Quantum Max Cut on a graph with 6 vertices and 12 edges, with weights

On 6 qubits, hᵢⱼ = (1 − SWAPᵢⱼ)/2 projects on a singlet. Bound the top eigenvalue λ of Σ w hᵢⱼ over the 12 edges:
w = 3 on 2–5, 3–5, 4–5
w = 2 on 1–2, 1–4, 2–3, 2–6, 3–4, 4–6, 5–6
w = 1 on 1–5, 3–6

Bounds are rounded outwards (lower ones down, upper ones up). Percentages come from the printed bounds, and the share of λ that the matching achieves is rounded down.

Any state's score bounds λ from below. A maximum cut, {1,3,5,6} | {2,4}, misses 1–5, 3–5, 3–6, 5–6, and scores 18/2 as a product state. Singlets on the matching 1–2, 3–5, 4–6 leave 1/4 on the other edges, and score 7 + 18/4 = 11.5.

From above, a star of d edges has Σh ≤ (d+1)/2, so the positive parts of 2⟨h⟩ − 1 form a fractional matching. Its dual, yᵢ + yⱼ ≥ w with y = 2 on {5} and 1 on {1,2,3,4,6}, gives λ ≤ (25 + 7)/2 = 16.

Squares of Hermitian operators are nonnegative, and expand by h² = h and {hᵢⱼ, hᵢₖ} = (hᵢⱼ + hᵢₖ − hⱼₖ)/2. Images are under (2 4).
  (3 − 2(h₁₂ + h₁₄))² = 9 − 6(h₁₂ + h₁₄) − 2h₂₄, weight 30
  (4 − 2(h₁₂ + h₂₅ + h₂₆) − h₂₃)² = 16 − 7(h₁₂ + h₂₅ + h₂₆) − 4h₂₃ − (h₁₃ + h₃₅ + h₃₆) − 2(h₁₅ + h₁₆ + h₅₆), weight 25, 2 images
  (6 − 3(h₁₂ + h₂₅ + h₂₆) − 2h₂₃)² = 36 − 15(h₁₂ + h₂₅ + h₂₆) − 11h₂₃ − 3(h₁₃ + h₃₅ + h₃₆) − 4.5(h₁₅ + h₁₆ + h₅₆), weight 13, 2 images
  (9 − h₁₅ − 4(h₂₅ + h₄₅) − 5(h₃₅ + h₅₆))² = 81 − 8(h₁₅ + h₂₄) − 26(h₂₅ + h₄₅) − 30(h₃₅ + h₅₆) − 2(h₁₂ + h₁₄) − 2.5(h₁₃ + h₁₆) − 10(h₂₃ + h₂₆ + h₃₄ + h₄₆) − 12.5h₃₆, weight 9
  (5 − 3(h₂₆ + h₄₆) − h₃₆ − 2h₅₆)² = 25 − 12(h₂₆ + h₄₆) − 5h₃₆ − 9h₅₆ − 1.5(h₂₃ + h₃₄) − 4.5h₂₄ − 3(h₂₅ + h₄₅) − h₃₅, weight 9
  (3 − 2(h₂₃ + h₂₅ + h₃₅))² = 9 − 6(h₂₃ + h₂₅ + h₃₅), weight 37, 2 images
The weighted sum is ≥ 0, with constant 30×9 + 2×25×16 + 2×13×36 + 9×81 + 9×25 + 2×37×9 = 3626. Dropping non-edges, each coefficient of −h should reach 284w:
  1–2, 1–4: 30×6 + 25×7 + 13×15 + 9×2 = 568
  1–5: 2×25×2 + 2×13×4.5 + 9×8 = 289
  2–3, 3–4: 25×4 + 13×11 + 9×10 + 9×1.5 + 37×6 = 568.5
  2–5, 4–5: 25×7 + 13×15 + 9×26 + 9×3 + 37×6 = 853
  2–6, 4–6: 25×7 + 13×15 + 9×10 + 9×12 = 568
  3–5: 2×25×1 + 2×13×3 + 9×30 + 9×1 + 2×37×6 = 851, short by 1
  3–6: 2×25×1 + 2×13×3 + 9×12.5 + 9×5 = 285.5
  5–6: 2×25×2 + 2×13×4.5 + 9×30 + 9×9 = 568
Since h ≤ 1, λ ≤ (3626 + 1)/284 < 12.7712.

Diagonalization certifies 12.49999 ≤ λ ≤ 12.50001. Measured from the lower end, the stars are 28% off and these squares 2.2%. At level k of a hierarchy, a semidefinite program finds the best sum of squares of degree-k polynomials in Paulis or swaps:
  Pauli level 1 (11 moments): λ ≤ 15.8471, 27% off
  swap level 1 (38 moments): λ ≤ 12.5079, 0.063% off
  Pauli level 2 (38 moments): λ ≤ 12.50001, <0.001% off
  swap level 2 (47 moments, 0.1 s): λ ≤ 12.50001, <0.001% off

Uncertified ⟨h⟩ at swap level 1 (in brackets, the top eigenstate), for one edge of each symmetry class: 0.74 (0.75) on 1–2, 0.24 (0.25) on 1–5, 0.25 (0.25) on 2–3, 0.29 (0.25) on 2–5, 0.74 (0.75) on 2–6, 0.95 (1.00) on 3–5, 0.24 (0.25) on 3–6, 0.25 (0.25) on 5–6. The relaxation puts 4.043 on the 10 pairs within {1,2,4,5,6}, where a total spin ≥ 1/2 allows (5 − 1)(5 + 3)/8 = 4. That constraint alone gives 12.50001, closing over 99% of the gap.

Total spin 3 scores 0. For each lower total spin S, the top eigenvalue, and its bound from swap level 1 with ⟨hS²⟩ = S(S+1)⟨h⟩ imposed:
  S = 2, irrep [5,1], dimension 6 − 1 = 5: x/2 ≈ 7.584, where x⁴ − 41x³ + 602x² − 3724x + 8130 = 0; bound 7.584
  S = 1, irrep [4,2], dimension 15 − 6 = 9: 11.543; bound 11.548
  S = 0, irrep [3,3], dimension 20 − 15 = 5: 12.5; bound 12.501
Only S = 0 has a bound reaching λ.

By the printed squares alone, the matching achieves 11.5/12.7712 ≥ 90.0% of λ.